Two equal rooms joined by two doors

The hard box 0 < x < 12, 0 < y < 11 has a thin hard wall at x = 6, open for 0 < y < 2 and 4 < y < 11. Bound the lowest levels of the continuum −∇².

Bounds, including those on the lowest level's shift, are rounded outwards (lower ones down, upper ones up). Gaps and the shift come from the printed numbers.

Without the wall, the first levels are 265π²/17424 = 0.1501 and 157π²/4356 = 0.3557. With the doors shut, the first is 157π²/4356 = 0.3557. At energy E, the mode sin qy with q = mπ/11 has κ = √(q² − E), and with unit value at the wall and zero at both ends, its slope drops there by D = 2κ coth 6κ.

Weinstein's method lowers the levels by relaxing ψ = 0 on the wall to the single condition ∫gψ dy = 0. Take g = 2 on (2, 2.25), 3 on (2.25, 3.75) and 12 on (3.75, 4), so that G = ∫g sin qy dy = [2 cos(2q) + cos(9q/4) + 9 cos(15q/4) − 12 cos(4q)]/q. At E = 0.201:

m | κ | D | G | G²/D ≤
1 | 0.3456i | −0.3801 | 6.342 | −105.8
2 | 0.3539 | 0.7284 | 7.187 | 71.0
3 | 0.7301 | 1.461 | 2.221 | 3.4
4 | 1.051 | 2.102 | −3.661 | 6.4
5 | 1.356 | 2.712 | −5.335 | 10.5
6 | 1.654 | 3.308 | −2.253 | 1.6
7 | 1.9483 | 3.897 | 1.666 | 0.8
8 | 2.2404 | 4.481 | 2.517 | 1.5
9 | 2.531 | 5.062 | 0.301 | 0.1
10 | 2.8206 | 5.641 | −1.698 | 0.6

The later terms add at most 8.0, for a total of at most −1.9. A negative total means that the constraint removes the one level below E, so λ₁ ≥ 0.201. From above, let ψ solve −∇²ψ = Eψ in each room. Across the doors it is piecewise linear, with 0 at the ends and 0 at 1, 0 at 1.5, 1 at 4.5 and 2 at 7.5. Its transform is F = [−2 sin(4q) + 5/3 sin(9q/2) + 19/21 sin(15q/2)]/q². At E = 0.209:

m | κ | D | F | F²D ≤
1 | 0.35698i | −0.4587 | 6.633 | −20.18
2 | 0.342444 | 0.7078 | −4.3934 | 13.67
3 | 0.7246 | 1.450 | −0.544 | 0.43
4 | 1.047 | 2.094 | 0.879 | 1.62
5 | 1.353 | 2.706 | 0.221 | 0.14
6 | 1.6515 | 3.303 | 0.280 | 0.26
7 | 1.946 | 3.892 | −0.174 | 0.12
8 | 2.2386 | 4.477 | −0.521 | 1.22
9 | 2.5294 | 5.059 | 0.073 | 0.03
10 | 2.819 | 5.638 | 0.341 | 0.66

The later terms add at most 1.67, for a total of at most −0.36. This has the sign of ∫|∇ψ|² − Eψ², so λ₁ ≤ 0.209. With several functions of each kind the sums become matrices, whose negative eigenvalues count the levels. The first row below starts afresh, with a constant g on each piece of wall and a single hat function in each door, and later rows subdivide these, most finely near the wall's tips. Levels that the first row already fixes to within 0.05% are left out.

functions g, ψ | λ₁ | λ₃ | λ₅ | λ₁'s gap/shift | time
1, 2 | 0.196 to 0.222 | 0.491 to 0.522 | 0.748 to 0.803 | 17% | 0.1 s
6, 6 | 0.2021 to 0.2071 | 0.493 to 0.508 | 0.766 to 0.781 | 3.3% | 0.2 s
10, 13 | 0.20278 to 0.20360 | 0.4935 to 0.4954 | 0.7675 to 0.7698 | 0.54% | 0.3 s
20, 28 | 0.202977 to 0.203068 | 0.4937 to 0.4940 | 0.7679 to 0.7682 | 0.060% | 0.3 s

The shift of λ₁ from the shut room is 0.1526 to 0.1528, and the table divides by the first. This shift is also the splitting from the lowest odd state, since that ignores the doors.